The saturation field of the spin-(½, ½, ½, 1) Heisenberg checkerboard ladder

Each cell n ∈ ℤ has spins aₙ, bₙ, cₙ and dₙ of lengths ½, ½, ½ and 1 (ħ = 1), and

H = H₀ − h Sᶻ_total, with H₀ = Σₙ [−aₙ·cₙ − bₙ·dₙ − cₙ·aₙ₊₁ − dₙ·bₙ₊₁ − aₙ·bₙ − cₙ·dₙ + 2 (aₙ·dₙ + bₙ·cₙ)].

Bracket h_sat, the least h at which the polarized state is a ground state.

Bounds and percentage ranges are rounded outwards (lower ends down, upper ends up), sometimes with a tiny safety margin, but values after ≈ are rounded to the nearest. Excesses come from the printed numbers.

The polarized state has ⟨H₀⟩ = −3 × 1/4 − 3 × 1/2 + 2 × 1/2 + 2 × 1/4 = −0.75 per cell. A magnon (one spin lowered by a step) of momentum k costs an eigenvalue of h + T, where the Hermitian matrix T has

T_aa = −0.5, T_bb = 1.5, T_cc = 1, T_dd = 0.5, T_ab = −0.5, T_ac = −0.5 (1 + e^(−ik)), T_ad = √2, T_bc = 1, T_bd = −0.5√2 (1 + e^(−ik)), T_cd = −0.5√2.

With u = cos k, det(h + T) = h⁴ + 2.5h³ − 1.5uh² − 4h² + 2uh − 4.5h − 1.5u² + 0.875u + 0.625. This is h(h³ + 2.5h² − 5.5h − 2.5) at k = 0 and h⁴ + 2.5h³ − 2.5h² − 6.5h − 1.75 at k = π. Over all k, the largest root in h occurs at k = π. Below it a magnon lowers the energy, so h_sat ≥ h₁ ≈ 1.67626.

For each spin let ν = s − Sᶻ and β = S⁺/√(2s). Then, summing the quadratic form over sites, H = const + β†(h + T)β + V, with

V = Σₙ [−ν(aₙ)ν(cₙ) − ν(bₙ)ν(dₙ) − ν(cₙ)ν(aₙ₊₁) − ν(dₙ)ν(bₙ₊₁) − ν(aₙ)ν(bₙ) − ν(cₙ)ν(dₙ) + 2 [ν(aₙ)ν(dₙ) + ν(bₙ)ν(cₙ)] + (h + 0.5) ν(dₙ)(ν(dₙ) − 1)/2].

Magnons attract through ν(aₙ)ν(cₙ), ν(bₙ)ν(dₙ), ν(cₙ)ν(aₙ₊₁), ν(dₙ)ν(bₙ₊₁), ν(aₙ)ν(bₙ) and ν(cₙ)ν(dₙ), so h₁ might not suffice.

N magnons that change H₀ by E prove h_sat ≥ −E/N. A site named twice is lowered twice. On Bloch sums of the magnon pairs a₁a₂, a₁d₂, d₁a₂ and d₁d₂ with momentum 0, H₀ changes by [[−1, √2, √2, 0], [√2, 0, 0, √2], [√2, 0, 0, √2], [0, √2, √2, 1]], with lowest level at most −2.9999, so h_sat ≥ 1.4999, not yet above h₁. Each row below limits the span from the first magnon to the last, in sites ordered a₁, b₁, c₁, d₁, a₂, …, which cramps the larger N.

N | greatest span | states | momentum | mean span | h_sat ≥ | above h₁?
2 | 48 | 193 | 0 | 3.7 | 1.7316 | yes
3 | 24 | 1152 | 0 | 9.8 | 1.7159 | yes
4 | 12 | 1081 | 0 | 8.6 | 1.6011 | no
5 | 8 | 522 | π | 7.2 | 1.3172 | no
6 | 6 | 117 | 0 | 6.0 | 0.8587 | no

The two magnons favour a₁a₂ (29%), d₁a₂ (18%) and a₁d₂ (14%), with the rest spread over other configurations.

From above, H is the sum of the translates of

K = −a₂·c₂ − b₂·d₂ − c₂·a₃ − d₁·b₂ − a₂·b₂ − c₂·d₂ + 2 (a₂·d₂ + b₂·c₂) − h[(1/2) (aᶻ₂ + aᶻ₃ + dᶻ₁ + dᶻ₂) + bᶻ₂ + cᶻ₂],

whose polarized state lies below all its states with 1, 2, 3 and 4 magnons beyond h ≈ 4.00000, 2.195, 1.610 and 1.262 respectively (no larger number needs more than the highest of these), so h_sat ≤ 4.00001. Longer runs of sites, and added terms that cancel between translates, give these upper bounds:

best cluster tried of each length | equal shares | best terms added | excess over 1.7316 | time
d₁…a₃ | 4.00001 | 1.795 | 3.7% | 0.1 s
c₁…a₃ | 3.931 | 1.793 | 3.5% | 0.3 s
a₁…d₂ | 1.860 | 1.793 | 3.5% | 1 s
a₁…a₃ | 2.502 | 1.757 | 1.5% | 4 s

So 1.7316 ≤ h_sat ≤ 1.757, which exceeds h₁ by 3.3 to 4.9%. The lower bound comes from the row with N = 2 and greatest span 48, and the upper from the row a₁…a₃, by separate certificates that are not printed.

With coupling g on aₙ·dₙ + bₙ·cₙ, and 2, 3 and 4 magnons kept within spans of only 32, 16 and 10 sites, which can understate or hide their binding:

g | h₁ | reached at | from 2 to 4 magnons | best upper bound on a₁…a₃
1 | 0.2354 | k = π | 0.3492 (N = 2) | 0.3845
3 | 3.1408 | k = π | 3.1711 (N = 2) | 3.1912
4 | 4.6170 | k = π | 4.6350 (N = 2) | 4.6506
6 | 7.5871 | k = π | 7.5947 (N = 2) | 7.6047